A moment bootstrap for the Hubbard model on the simple cubic lattice at n = 3/4

Spin-½ electrons move on an infinite three-dimensional lattice. The bond vectors, in the lattice basis, are (1,0,0), (0,1,0), (0,0,1). Each site has six bonds.

  H = −Σ_bonds t T_ij + Σ_sites U d_i,

with T_ij = Σ_σ (c†_iσ c_jσ + h.c.), n_i = n_i↑ + n_i↓ and d_i = n_i↑ n_i↓. Here t = 1 and U = 4. There are n = 3/4 electrons per site, and e is the ground-state energy per site. Which families of operators raise the lower bound on e most?

Bounds on e are rounded outwards (lower ones down, upper ones up). Gaps and percentages come from the rounded bounds.

For any operators O_a, the matrix ⟨O_a† O_b⟩ is positive semidefinite. The expectation values (moments) of a ground state averaged over the symmetries of H obey this. So the least energy of all symmetric moments that do, and that have the given density, is a lower bound, which a sum of squares certifies. Sites are named by position, so 100 is the site at (1,0,0). The equation of motion
  [c↑(111), H] = −[c↑(011) + c↑(101) + c↑(110) + c↑(112) + c↑(121) + c↑(211)] + 4 n↓(111) c↑(111)
suggests which O to try.

Positive density matrices on single bonds, kept throughout, give e ≥ −4.0414. At that optimum the amplitudes g = ⟨c†_i↑ c_j↑⟩ around a site have Σg² = 6 × 0.3716² ≈ 0.829, above Pauli's limit ⟨n↑⟩(1 − ⟨n↑⟩) = 0.375 × 0.625 ≈ 0.234. Operators are taken from windows: those of radius 0 to 2, counted in bonds, around the sites 000 001 hold 2, 12 and 38 sites. Taking as O every c_i and c†_i in the largest window gives −2.0569. That optimum has Σg² = 6 × 0.172² ≈ 0.178. The site is empty, spin up, spin down or doubly occupied with probabilities 0.25224, 0.37276, 0.37276 and 0.00224, for which Cauchy–Schwarz allows 0.37276(√0.25224 + √0.00224)² ≈ 0.113, so no state has these moments. Adding b_iσ = (2n_i,−σ − 1)c_iσ gives −1.6962. With windows of radius 0, 1 and 2 this bound is −4.0414, −1.8395 and −1.6962.

Upper bounds come from trial states. Uncorrelated sites, filled at random so as to minimize just the on-site terms, have energy 0. A Hartree–Fock state with no appreciable local spins and about equal densities on all sites gives e ≤ −1.3309. Separate rods holding 2/3 of the bonds, in matrix-product states of bond dimension 50, give e ≤ −1.0418. A gap is the distance from a lower bound to −1.3309, relative to the energy 1.3309 gained over the uncorrelated sites.

Each round now tries every remaining family and keeps the best. One-site operators fill the window of radius 2, and the others that of radius 1, which has 15 bonds. Here a pair i, j is a bond; a triple i, j, k is any three connected sites; l is two bonds from i; ñ_i = n_i − 1; S is the spin. Adjoints and all spin components are included. The 4-site ρ is the density matrix of the sites 000 001 010 011. A ground state also has ⟨[H, O]⟩ = 0, which is tried for number-conserving O of low degree whose equation needs no new moments. Trials above a size limit were skipped. Each entry is the rise of the rounded lower bound, in percent of the distance 0.3653 from −1.6962 to the upper bound, and 0 stands for anything under 0.05.
family | new moments at first | round 1 | round 2 | round 3 | round 4 | round 5 | round 6
{n_i, n_i², S_i, c†_i c_j} | 125 | 0 | 0 | 0 | 0 | 0 | 0
{c_i c_i, c_i c_j} | 44 | 0 | 0 | 0 | 0 | 0.1 | 0
ñ_i c_j | 75 | 2.1 | 1.4 | kept | kept | kept | kept
S_i c_j | 93 | 5.4 | kept | kept | kept | kept | kept
c†_i c_j c_j | 75 | 0.2 | 0.1 | 0.2 | kept | kept | kept
S_i S_j | 24 | 0 | 0 | 0 | 0 | 0 | 0
S_i b_j | 93 | 1.2 | 0.1 | 0.1 | 0.1 | 0.1 | kept
ñ_i ñ_j c_k | 692 | 0 | 0 | 0 | not tried | not tried | not tried
S_i S_l | 76 | 0 | 0 | 0 | 0 | 0 | 0
4-site ρ | 162 | 0 | 0 | 0 | 0 | 0.1 | 0.1
⟨[H, O]⟩ = 0 | 0 | no equations | no equations | no equations | 0.9 | kept | kept
Once c†_i c_j c_j is in, the gain from ⟨[H, O]⟩ = 0 grows from 0% to 0.9%. Most of what S_i b_j offered in round 1 is also supplied by S_i c_j.

In the ladder each row adds to those above it. The last columns are some uncertified means at one optimum. Sums and limits use their unrounded values.
added | moments | largest matrix | seconds for this solve alone | lower bound | gap | d_i | T_ij | S_i·S_j | Σg² | its Cauchy–Schwarz limit
bonds only | 10 | 4 | <0.1 | −4.0414 | 204% | 0.104 | 1.486 | −0.218 | 0.829 | 0.228
c_i | 24 | 38 | <0.1 | −2.0569 | 55% | 0.002 | 0.689 | −0.372 | 0.178 | 0.113
b_i | 52 | 76 | 0.2 | −1.6962 | 27% | 0.055 | 0.639 | −0.160 | 0.153 | 0.198
S_i c_j | 145 | 106 | 0.5 | −1.6764 | 26% | 0.065 | 0.646 | −0.074 | 0.157 | 0.207
ñ_i c_j | 246 | 136 | 1 | −1.6714 | 26% | 0.069 | 0.649 | −0.079 | 0.158 | 0.209
c†_i c_j c_j | 372 | 166 | 2 | −1.6708 | 26% | 0.069 | 0.649 | −0.075 | 0.158 | 0.210
⟨[H, O]⟩ = 0 | 372 | 166 | 2 | −1.6675 | 25% | 0.074 | 0.654 | −0.074 | 0.160 | 0.213
S_i b_j | 566 | 196 | 4 | −1.6670 | 25% | 0.074 | 0.655 | −0.073 | 0.161 | 0.213
4-site ρ | 675 | 196 | 7 | −1.6666 | 25% | 0.074 | 0.655 | −0.071 | 0.161 | 0.213
all the others at once | 1970 | 310 | 53 | −1.6663 | 25% | 0.074 | 0.654 | −0.071 | 0.161 | 0.213
A spin with six neighbours has Σ_j S_i·S_j ≥ −2. In the row 'c_i', a site holds a spin with probability 0.746, which allows −1.492, yet the sum is −2.230. The later rows respect this to 0.01.

From the bound −1.6666 after round 6, leaving out c_i costs 0.2947; b_i costs 0.1250; S_i c_j costs 0.0201; ñ_i c_j costs 0.0086; c†_i c_j c_j costs 0.0043; ⟨[H, O]⟩ = 0 costs 0.0036; S_i b_j costs 0.0005; 4-site ρ costs 0.0004.

The gap 0.3354 of the best bound splits among the terms of H by the difference of their uncertified means:
term | coefficient per site | mean in the bound | in the best trial state | part of the gap
d_i | 4 | 0.0742 | 0.1406 | 0.266
T_ij | −3 | 0.6543 | 0.6312 | 0.069

Result: −1.6663 ≤ e ≤ −1.3309, a gap of 25%.